Casimir bounds for Cu₅Cr₂ as a vertex-sharing double cubane

Sites 1, 2, 4, 5, 7 are Cu²⁺ (s = 1/2); sites 3, 6 are Cr³⁺ (s = 3/2). H = Σ J Sᵢ·Sⱼ over 12 bonds (model values, cm⁻¹):
J = 20 on 1–3, 2–3, 3–4, 4–6, 5–6, 6–7
J = −20 on 1–2, 1–4, 2–4, 4–5, 4–7, 5–7
Bound E₀, the lowest of its 512 energies, by splitting H into solvable pieces.

Bounds are rounded outwards (lower ones down, upper ones up). Gaps, the slack and its shares come from the printed numbers.

If H is a sum of pieces, E₀ is at least the sum of their lowest eigenvalues. S(A) sums the spins on the sites A, so S(A)² = Σ s(s+1) + 2Σ Sᵢ·Sⱼ. Two such spins of sizes a and b, coupled to c (written a ⊗ b → c), have S(A)·S(B) = [c(c+1) − a(a+1) − b(b+1)]/2. Images are under the 8 symmetries generated by (5 7), (1 2) and (1 5)(2 7)(3 6).

Minimizing each bond, E₀ ≥ −6×20×(1/2)×(1/2) − 6×20×(1/2)×(3/2 + 1) = −180. That would need S₄·S(3,6) = −2×1.25 = −2.5, below its minimum −2.

A star is a site with some of its neighbours. A linear program shares the couplings among stars:
  20 S₃·S(1,2) ≥ −20×1×(3/2 + 1) = −50; likewise S₆·S(5,7)
  20 S₄·S(3,6) ≥ −20×(1/2)×(3 + 1) = −40
  −20 S₁·S₂ ≥ −20×(1/2)×(1/2) = −5; likewise S₅·S₇
  −20 S₁·S₄ ≥ −20×(1/2)×(1/2) = −5; likewise S₂·S₄, S₄·S₅ and S₄·S₇
So E₀ ≥ −2×50 − 40 − 2×5 − 4×5 = −170. Triangles and tetrahedra such as S(1,2,3,4)² gain nothing. Bicliques such as S(1,2)·S(3,4) gain nothing.

Any state's mean energy bounds E₀ from above. A collinear state with 3, 6 down satisfies every bond and gives −6×15 − 6×5 = −120. In a coupled state Sᵢ acts as gᵢS(A) (projection theorem), with g = 1 at first. Joining A to B adds the energy K times the product S(A)·S(B), where K = Σ J gᵢgⱼ over the bonds between them:
  Align S(1,2) to 1: g = 1/2, inner bonds −20×0.25 = −5.
  Align S(5,7) to 1: g = 1/2, inner bonds −20×0.25 = −5.
  S(5,7) with S₆, 1 ⊗ 3/2 → 1/2: product (0.75 − 2 − 3.75)/2 = −2.5, K = 2×20×(1/2) = 20, energy −50; g scales by (2 − 2.5)/0.75 = −2/3 and 5/3.
  S(1,2) with S₃, 1 ⊗ 3/2 → 1/2: product (0.75 − 2 − 3.75)/2 = −2.5, K = 2×20×(1/2) = 20, energy −50; g scales by (2 − 2.5)/0.75 = −2/3 and 5/3.
  S(1,2,3) with S(5,6,7), 1/2 ⊗ 1/2 → 1: product (2 − 0.75 − 0.75)/2 = 0.25, K = 0, energy 0; g scales by 1/2 and 1/2.
  S(1,2,3,5,6,7) with S₄, 1 ⊗ 1/2 → 1/2: product (0.75 − 2 − 0.75)/2 = −1, K = −4×20×(−1/6) + 2×20×(5/6) = 140/3, energy −140/3.
So E₀ ≤ −2×5 − 2×50 − 140/3 = −470/3, with S = 1/2.

method | certified E₀ | relative gap to −162.85
12 bonds | ≥ −180.00 | 11%
+ 81 stars | ≥ −170.00 | 4.4%
+ 10 triangles and tetrahedra | ≥ −170.00 | 4.4%
+ 6 bicliques | ≥ −170.00 | 4.4%
+ mixtures of S(A)², S(B)², S(A)·S(B) (<0.1 s) | ≥ −170.00 | 4.4%
SDP, ⟨O†O⟩ ≥ 0 for O linear in the spins (7 moments, <0.1 s) | ≥ −291.25 | 79%
SDP, O quadratic (39 moments, <0.1 s) | ≥ −163.12 | 0.17%
collinear | ≤ −120.00 | 26%
coupled | ≤ −156.66 | 3.8%
diagonalization (blocks ≤ 29, <0.1 s) | −162.86 to −162.85 | 0

Uncertified ⟨Sᵢ·Sⱼ⟩, averaged over images, in the ground state (coupled state in brackets): 0.25 (0.25) on 1–2, −1.21 (−1.25) on 1–3, 0.22 (0.17) on 1–4, −0.95 (−0.83) on 3–4. The last split's slack, −162.85 + 170 = 7.15, divides among its pieces by how far their means in that state (from unrounded correlations) exceed their minima:
piece | mean | minimum | share with images
20 S₃·S(1,2) | −48.55 | −50 | 41%
20 S₄·S(3,6) | −37.87 | −40 | 30%
−20 S₁·S₄ | −4.47 | −5 | 30%
−20 S₁·S₂ | −5 | −5 | 0%
Rounding makes the shares total 101%.

Diagonalization finds S = 1/2 for the ground state. It puts other total spins, led by 3/2, above −141.98, so at least 20.87 cm⁻¹ higher.